Gap of a valence-bond solid of spins 5/2 and 2

An infinite chain repeats the sites A, B, C, D, of spins 5/2, 2, 2, 5/2. H = Σhᵢ has P(7/2) + 3P(9/2) on AB, P(3) + 3P(4) on BC, P(7/2) + 3P(9/2) on CD and P(3) + 3P(4) + 9P(5) on DA, where P(J) projects two neighbours on total spin J. Bound the bulk gap Δ.

All bounds are rounded outwards (lower ones down, upper ones up). The percentage width comes from the printed bounds, as does the percentage after “at least”, which is rounded down.

The ground state Ω has n = 2, 2, 2, 3 spin-½ singlets on AB, BC, CD, DA, which caps J at 5/2, 2, 5/2, 2, and is unique by the AKLT argument. With x = Sᵢ·Sᵢ₊₁:
AB, CD: J = 1/2, 3/2, 5/2, 7/2, 9/2 has x = −7, −11/2, −3, 1/2, 5, so h = −(x + 7)(2x + 11)(x + 3)(34x − 305)/90720
BC: J = 0, 1, 2, 3, 4 has x = −6, −5, −3, 0, 4, so h = −(x + 6)(x + 5)(x + 3)(x − 7)/630
DA: J = 0, 1, 2, 3, 4, 5 has x = −35/4, −31/4, −23/4, −11/4, 5/4, 25/4

Upper bounds. The single mode ΣuᵢSᵢᶻΩ is orthogonal to Ω. Sᵢᶻ raises a bond's total spin J by at most 1, so the bond costs K|uᵢ − uᵢ₊₁|², with K the product of the top J's probability, the mean squared matrix element and the first penalty. Correlations are ⟨SᵢᶻSⱼᶻ⟩ = (Sᵢ+1)(Sⱼ+1)/3 times −n/(n+2) for each bond between.
bond | J: probability | squared element | K | −n/(n+2)
AB | 1/2: 3/10, 3/2: 21/50, 5/2: 7/25 | 5/2 → 7/2: 6/7 | 6/25 | −1/2
BC | 0: 1/5, 1: 9/20, 2: 7/20 | 2 → 3: 4/5 | 7/25 | −1/2
CD | 1/2: 3/10, 3/2: 21/50, 5/2: 7/25 | 5/2 → 7/2: 6/7 | 6/25 | −1/2
DA | 0: 2/9, 1: 7/15, 2: 14/45 | 2 → 3: 27/20 | 21/50 | −3/5
For uᵢ = (−1)ⁱ a cell has energy 118/25 and squared norm 4541/111, so Δ ≤ 0.116. Optimizing a plane wave that alters Ω's matrix-product tensors on 1, 2, 3 sites (29, 145, 685 parameters, 4 s) gives Δ ≤ 0.115, 0.0873, 0.0857 at a phase per cell of 0. On 2 sites, waves with Sᶻ = 0, 1, 2 give 0.0873, 0.0873, 0.250.

On three sites the penalized spins of the two bonds overlap by 6j symbols. The lowest sectors of h₁ + h₂ with several states in which both bonds can be penalized:
sites | total spin | bond spins | overlaps | least nonzero level
ABC | 3/2 | 7/2 × 3,4 | [[3√42/70,√10/70]] | 1225E³ − 6125E² + 8473E − 3384 = 0, E = 0.7209
ABC | 5/2 | 7/2,9/2 × 3,4 | [[22√7/105,8√5/105], [√35/42,1/42]] | 0.4165
ABC | 7/2 | 7/2,9/2 × 3,4 | [[√210/21,√66/21], [√231/42,√15/42]] | 2058E⁴ − 16464E³ + 42406E² − 36267E + 4455 = 0, E = 0.1465
CDA | 1 | 7/2 × 3 | [[√70/35]] | 35E² − 70E + 33 = 0, E = (35 − √70)/35
CDA | 2 | 7/2,9/2 × 3,4 | [[22√7/105,8√5/105], [√35/42,1/42]] | 0.4165
CDA | 3 | 7/2,9/2 × 3,4,5 | [[29√210/630,13√2/42,√33/63], [√2310/126,√22/42,√3/126]] | 0.1284
BCD has the same least levels as ABC.
DAB has the same least levels as CDA.
Over all sectors, listed or not, the nonzero levels are at least 0.1465 on ABC and BCD; 0.1283 on CDA and DAB. As H² ≥ Σ(hᵢ + hᵢ₊₁)² − Σhᵢ², and h² is at most its largest weight times h, H² ≥ γH holds with γ, set by DA, equal to 0.1283 + 0.1283 − 9, which is not positive.

Lower bounds. Let εₘ be the least nonzero level of m consecutive terms with open ends. Terms more than 1 apart commute, so their products are ≥ 0, and ‖h‖ ≤ 9. Squaring the block and adding its translates, as Knabe did, then gives Δ ≥ (mεₘ − 9)/(m − 1), which no length below makes positive. More flexibly, a semidefinite program makes Σᵢⱼhᵢhⱼ/(m − |i − j|) − γΣhᵢ/m + Y⊗1 − 1⊗Y ≥ 0 on the block, where Y acts on the excited states of m − 1 terms, within each total spin. Over all translates Y cancels and only distant products are missing, so H² ≥ γH and Δ ≥ γ.
m | largest matrix | εₘ ≥ | its total spin and sites | unknowns in Y | γ | seconds
2 | 5 | 0.1283 | 3, CDA | 9 | fails (≈ −0.93) | 0.08
3 | 20 | 0.1182 | 2, CDAB | 170 | fails (≈ −0.056) | 0.3
4 | 95 | 0.1069 | 3, BCDAB | 3356 | 0.0764 | 12
5 | 470 | 0.1089 | 1, BCDABC | – | not run | 2

What mattered at m = 4. Each version of that inequality is limited by a worst block state (uncertified), whose products at distance 0, 1, … add up to about the best γ, in units of its energy. With Y = 0 it has 17, 33, 33, 17% of its energy on successive terms (averaged over degenerate states), whereas Y forces equal shares, on average over where the block starts.
version | % of its energy in the leading parts of h | products by distance | γ
Y = 0 | DA(3): 36, AB(7/2): 23, CD(7/2): 23, BC(3): 12, the rest: 6 | 1.121, −1.466, 0.192, 0.002 | none
no products beyond distance 1 | DA(3): 23, AB(7/2): 23, CD(7/2): 23, BC(3): 20, the rest: 11 | 1.220, −1.496 | none
full | DA(3): 27, AB(7/2): 24, CD(7/2): 24, BC(3): 20, the rest: 5 | 1.0940, −1.2016, 0.1810, 0.0030 | 0.0764

So 0.0764 ≤ Δ ≤ 0.0857, a width of 11% of the upper bound. The bound from the best explicit u above is too high by at least 35%.